A one-dimensional mixture of two Bose gases and two Fermi gases with contact repulsion

Spinless particles fill an infinite line, with ħ = 1, total density 1 and pair potentials λc δ(x − x′). We bound the ground-state energy per particle, E, at λ = 0.02, 0.1, 1 and 5.

Species | Density | Mass | c with A | c with B | c with C | c with D
A (boson) | 0.3 | 1 | 2 | 2 | 1 | 1
B (boson) | 0.2 | 1.25 | 2 | 6 | 2 | 3
C (fermion) | 0.2 | 2 | 1 | 2 | – | 1
D (fermion) | 0.3 | 2 | 1 | 3 | 1 | –

Bounds on E and e(γ) are rounded outwards (lower ones down, upper ones up). Gaps come from the printed numbers.

A Lieb–Liniger gas of density n, inverse mass μ and coupling g has the energy density μn³e(γ)/2, with γ = g/(μn). Here e rises from γ at weak coupling to π²/3, and is enclosed from its integral equation, at the unrounded γ. The lowest state of any symmetry is bosonic, so this is a lower bound for any set of species that share μ and g. Split H into such pieces, where the μ's of those that hold a species add to at most its 1/mass, and the g's of those that hold a pair to at most its λc. The pieces' energies add to a lower bound. Like fermions never meet, so their coupling counts as ∞.

λ | Piece | n | μ | g | γ | e(γ) ≥ | Energy
0.02 | ABCD | 1 | 0.024 | 0.02 | 0.833 | 0.5547 | 0.00666
0.02 | AB | 0.5 | 0.54 | 0.02 | 0.0741 | 0.06587 | 0.00222
0.02 | BC | 0.4 | 0.022 | 0.02 | 2.27 | 1.141 | 0.00080
0.02 | BD | 0.5 | 0.021 | 0.04 | 3.81 | 1.544 | 0.00203
0.02 | B | 0.2 | 0.193 | 0.02 | 0.518 | 0.3770 | 0.00029
0.02 | C | 0.2 | 0.454 | ∞ | ∞ | 3.289 | 0.00597
0.02 | D | 0.3 | 0.455 | ∞ | ∞ | 3.289 | 0.02020
So E ≥ 0.0381.
0.1 | ABCD | 1 | 0.12 | 0.1 | 0.833 | 0.5547 | 0.03328
0.1 | AB | 0.5 | 0.39 | 0.1 | 0.513 | 0.3738 | 0.00911
0.1 | BC | 0.4 | 0.088 | 0.1 | 2.84 | 1.309 | 0.00369
0.1 | BD | 0.5 | 0.099 | 0.2 | 4.04 | 1.592 | 0.00985
0.1 | B | 0.2 | 0.103 | 0.1 | 4.85 | 1.744 | 0.00072
0.1 | C | 0.2 | 0.292 | ∞ | ∞ | 3.289 | 0.00384
0.1 | D | 0.3 | 0.281 | ∞ | ∞ | 3.289 | 0.01248
So E ≥ 0.0729.
1 | ABCD | 1 | 0.44 | 1 | 2.27 | 1.141 | 0.2510
1 | AB | 0.5 | 0.24 | 0.79 | 6.58 | 1.993 | 0.0299
1 | BC | 0.4 | 0.06 | 1 | 41.7 | 2.996 | 0.0058
1 | BD | 0.5 | 0.06 | 2 | 66.7 | 3.101 | 0.0116
1 | A | 0.3 | 0.32 | 0.21 | 2.19 | 1.113 | 0.0048
So E ≥ 0.303. Unused coupling: AB 0.21, BB 1.21.
5 | ABCD | 1 | 0.5 | 5 | 10.0 | 2.310 | 0.5775
5 | AB | 0.5 | 0.3 | 4.1 | 27.3 | 2.858 | 0.0536
5 | A | 0.3 | 0.2 | 0.9 | 15.0 | 2.571 | 0.0069
So E ≥ 0.638. Unused coupling: AB 0.9, BB 20.9, BC 5, BD 10.

From above, a group of species shares one Lieb–Liniger wavefunction, with μ averaged over its particles and g over its pairs. Groups that overlap are independent, and add the mean field λc n n′ for each two of their species. Separate domains divide the line; n is then the density inside one, and its energy is weighted by its share.

λ | Group | Domain (share) | n | μ | g | γ | e(γ) ≤ | Energy
0.02 | A | 1 (1) | 0.3 | 1 | 0.04 | 0.133 | 0.1139 | 0.00154
0.02 | B | 1 (1) | 0.2 | 0.8 | 0.12 | 0.750 | 0.5103 | 0.00163
0.02 | C | 1 (1) | 0.2 | 0.5 | ∞ | ∞ | 3.290 | 0.00658
0.02 | D | 1 (1) | 0.3 | 0.5 | ∞ | ∞ | 3.290 | 0.02221
Mean field adds 0.01180, so E ≤ 0.0438.
0.1 | A | 1 (1) | 0.3 | 1 | 0.2 | 0.667 | 0.4641 | 0.00627
0.1 | B | 1 (1) | 0.2 | 0.8 | 0.6 | 3.75 | 1.532 | 0.00490
0.1 | C | 1 (1) | 0.2 | 0.5 | ∞ | ∞ | 3.290 | 0.00658
0.1 | D | 1 (1) | 0.3 | 0.5 | ∞ | ∞ | 3.290 | 0.02221
Mean field adds 0.05900, so E ≤ 0.0990.
1 | A | 1 (0.73) | 30/73 | 1 | 2 | 4.87 | 1.747 | 0.0443
1 | C | 1 (0.73) | 20/73 | 0.5 | ∞ | ∞ | 3.290 | 0.0123
1 | D | 1 (0.73) | 30/73 | 0.5 | ∞ | ∞ | 3.290 | 0.0417
1 | B | 2 (0.27) | 20/27 | 0.8 | 6 | 10.1 | 2.320 | 0.1018
Mean field adds 0.2877, so E ≤ 0.488.
5 | A | 1 (0.31) | 30/31 | 1 | 10 | 10.3 | 2.334 | 0.3279
5 | B | 2 (0.21) | 20/21 | 0.8 | 30 | 39.4 | 2.981 | 0.2163
5 | CD | 3 (0.48) | 25/24 | 0.5 | ∞ | ∞ | 3.290 | 0.4462
So E ≤ 0.991.

Method | λ = 0.02 | λ = 0.1 | λ = 1 | λ = 5
E ≥, pieces of one species (0.03 s per λ) | 0.0319 | 0.0399 | 0.065 | 0.078
E ≥, pieces of up to two species (0.09 s) | 0.0356 | 0.0593 | 0.174 | 0.267
E ≥, pieces of up to three species (0.2 s) | 0.0375 | 0.0712 | 0.283 | 0.494
E ≥, pieces of up to four species (0.2 s) | 0.0381 | 0.0729 | 0.303 | 0.638
E ≤, all independent | 0.0438 | 0.0990 | 0.656 | 3.029
E ≤, one group | 1.1680 | 1.1680 | 1.168 | 1.168
E ≤, all apart | 0.1940 | 0.3162 | 0.707 | 0.991
E ≤, best grouping | 0.0438 | 0.0990 | 0.488 | 0.991
best gap/upper bound | 13% | 26% | 38% | 36%